Cutting a 12-site piece of the triangular lattice into fragments: lower bounds in the attractive Hubbard model

The sites, with one orbital each, lie on a triangular grid:

 1   2   3   4
   5   6   7   8
     9  10
      11  12

The 22 nearest-neighbour bonds are 1–2–3–4, 5–6–7–8, 9–10–11–12, 1–5, 2–5, 2–6, 3–6, 3–7, 4–7, 4–8, 5–9, 6–9, 6–10, 7–10, 9–11 and 10–12. The Hamiltonian is H = −t Σ hᵢⱼ + U Σ nᵢ↑nᵢ↓, where hᵢⱼ = Σσ (c†ᵢσ cⱼσ + h.c.) hops along a bond. Here t = −1 and U = −6, so energies are in units of |t|.

We bound E₀, the lowest energy of this finite lattice model with six electrons, using interacting pieces of at most four sites.

Bounds are rounded outwards (lower ones down, upper ones up, after a tiny safety margin that can shift even round values). Gaps and percentages come from the printed numbers.

From above, the best determinant found gives −21.544 and a Lanczos vector of spin 0 over 48,400 determinants gives E₀ ≤ −22.841, with a hopping energy of −8.14. For a lower bound, put xᵢ = nᵢ − 1 and qᵢ = xᵢ²/2. Since Σxᵢ = −6, the on-site terms equal −6Σqᵢ + 18, and any multiple μ(Σxᵢ + 6) can be subtracted. If H is cut into pieces, E₀ is at least the sum of their lowest eigenvalues, each taken over all electron numbers N and spins S (Anderson's bound).

Start with the bonds. Each term is shared equally among those of the 22 pieces that contain it. Here μ = −2.4, which leaves a constant of 32.4. Like pieces share a row.

piece | how many | N, S | energy ≥
h₁₂ − 3q₁ − 1.5q₂ + 1.2x₁ + 0.6x₂ | 2 | 0, 0 | −4.051
h₂₃ − 1.5(q₂ + q₃) + 0.6(x₂ + x₃) | 3 | 2, 0 | −2.887
h₂₆ − 1.5q₂ − q₆ + 0.6x₂ + 0.4x₆ | 4 | 2, 0 | −2.738
h₃₄ − 1.5q₃ − 2q₄ + 0.6x₃ + 0.8x₄ | 2 | 0, 0 | −3.151
h₃₇ − 1.5q₃ − 1.2q₇ + 0.6x₃ + 0.48x₇ | 2 | 2, 0 | −2.793
h₄₇ − 2q₄ − 1.2q₇ + 0.8x₄ + 0.48x₇ | 2 | 2, 0 | −3.005
h₄₈ − 2q₄ − 3q₈ + 0.8x₄ + 1.2x₈ | 2 | 0, 0 | −4.501
h₆₇ − q₆ − 1.2q₇ + 0.4x₆ + 0.48x₇ | 2 | 2, 0 | −2.627
h₇₈ − 1.2q₇ − 3q₈ + 0.48x₇ + 1.2x₈ | 2 | 0, 0 | −3.781
h₇,₁₀ − 1.2(q₇ + q₁₀) + 0.48(x₇ + x₁₀) | 1 | 2, 0 | −2.689

So E₀ ≥ 32.4 − 2×4.051 − 3×2.887 − 4×2.738 − 2×3.151 − 2×2.793 − 2×3.005 − 2×4.501 − 2×2.627 − 2×3.781 − 2.689 = −37.720. The pieces' ground states disagree: ⟨q₇⟩ is 0.317 in {6, 7} but 0.500 in {7, 8} (the symmetry-averaged trial state has 0.428). Moving a little of a term to the piece where it contributes the higher energy raises the sum.

The next table tunes the shares, then adds a free-electron piece that spans the whole graph (its minimum is −Σ|one-electron levels|), and then lets overlapping pieces trade terms Sᵢ·Sⱼ, xᵢxⱼ and longer hops that cancel in the sum. Each entry has its own tuned μ.

pieces | how many | sites in each | equal | tuned | free piece | trades | gap/hopping energy | seconds
bonds | 22 | 2 | −37.68 | −34.57 | −28.19 | −28.19 | 66% | 1.8
connected triples | 46 | 3 | −32.00 | −25.61 | −25.60 | −25.54 | 33% | 8.7
triangles | 11 | 3 | −27.85 | −25.62 | −25.60 | −25.59 | 34% | 0.8
connected sets of four | 97 | 4 | −30.83 | −24.45 | −24.45 | −24.38 | 19% | 120
fused triangles (joined in pairs where they share a bond) | 11 | 4 | −26.22 | −24.45 | −24.45 | −24.38 | 19% | 1.2

For the connected sets of four, the three steps remove 80%, 0% and 1% of the equal shares' gap.

Here is a whole certificate on the fused triangles, with the shares from the column “tuned” rounded. Here μ = −0.97, which leaves a constant of 23.82. Copies are images under the symmetry (2↔5, 3↔9, 4↔11, 7↔10, 8↔12). A piece's slack is its mean in the symmetry-averaged trial state less its bound.

piece | copies | N, S | energy ≥ | slack
h₁₂ + h₁₅ + 0.42h₂₅ + 0.06(h₂₆ + h₅₆) − 6q₁ − 0.32(q₂ + q₅) + 0.04q₆ + 0.97x₁ + 0.38(x₂ + x₅) − 0.01x₆ | 1 | 2, 0 | −5.075 | 0.092
0.39h₂₃ + 0.29h₂₅ + 0.41h₂₆ + 0.19h₃₆ + 0.14h₅₆ − 3.26q₂ − 0.82q₃ − 0.38q₅ − 0.47q₆ + 0.29x₂ + 0.12x₃ + 0.08x₅ + 0.13x₆ | 2 | 4, 0 | −3.143 | 0.143
0.61h₂₃ + 0.39h₂₆ + 0.53h₃₆ + 0.29h₃₇ + 0.15h₆₇ − 2.04q₂ − 3.88q₃ − 1.21q₆ + 0.11q₇ + 0.22x₂ + 0.36x₃ + 0.18x₆ + 0.06x₇ | 2 | 2, 0 | −4.427 | 0.217
0.52h₃₄ + 0.11h₃₆ + 0.27h₃₇ + 0.32h₄₇ + 0.04h₆₇ − 1.48q₃ − 2.43q₄ + 0.03q₆ − 0.12q₇ + 0.24x₃ + 0.32x₄ + 0.02x₆ + 0.12x₇ | 2 | 4, 0 | −2.727 | 0.087
0.48h₃₄ + 0.13h₃₇ + 0.68h₄₇ + h₄₈ + h₇₈ + 0.09q₃ − 3.57q₄ + 0.01q₇ − 6q₈ + 0.17x₃ + 0.65x₄ + 0.41x₇ + 0.97x₈ | 2 | 2, 0 | −6.939 | 0.076
0.17h₃₆ + 0.31(h₃₇ + h₆,₁₀) + 0.5(h₆₇ + h₇,₁₀) + 0.09q₃ − 1.37q₆ − 4.31q₇ − 1.69q₁₀ + 0.08x₃ + 0.16x₆ + 0.26x₇ + 0.12x₁₀ | 2 | 4, 0 | −4.376 | 0.249

So E₀ ≥ 23.82 − 5.075 − 2×3.143 − 2×4.427 − 2×2.727 − 2×6.939 − 2×4.376 = −24.479. The slacks of all copies add up to 1.636, which is this certificate's gap up to rounding, and 30% of that lies in the piece on {3, 6, 7, 10} and its image. The best entry in the table of all the cuts gives −24.38 ≤ E₀ ≤ −22.841.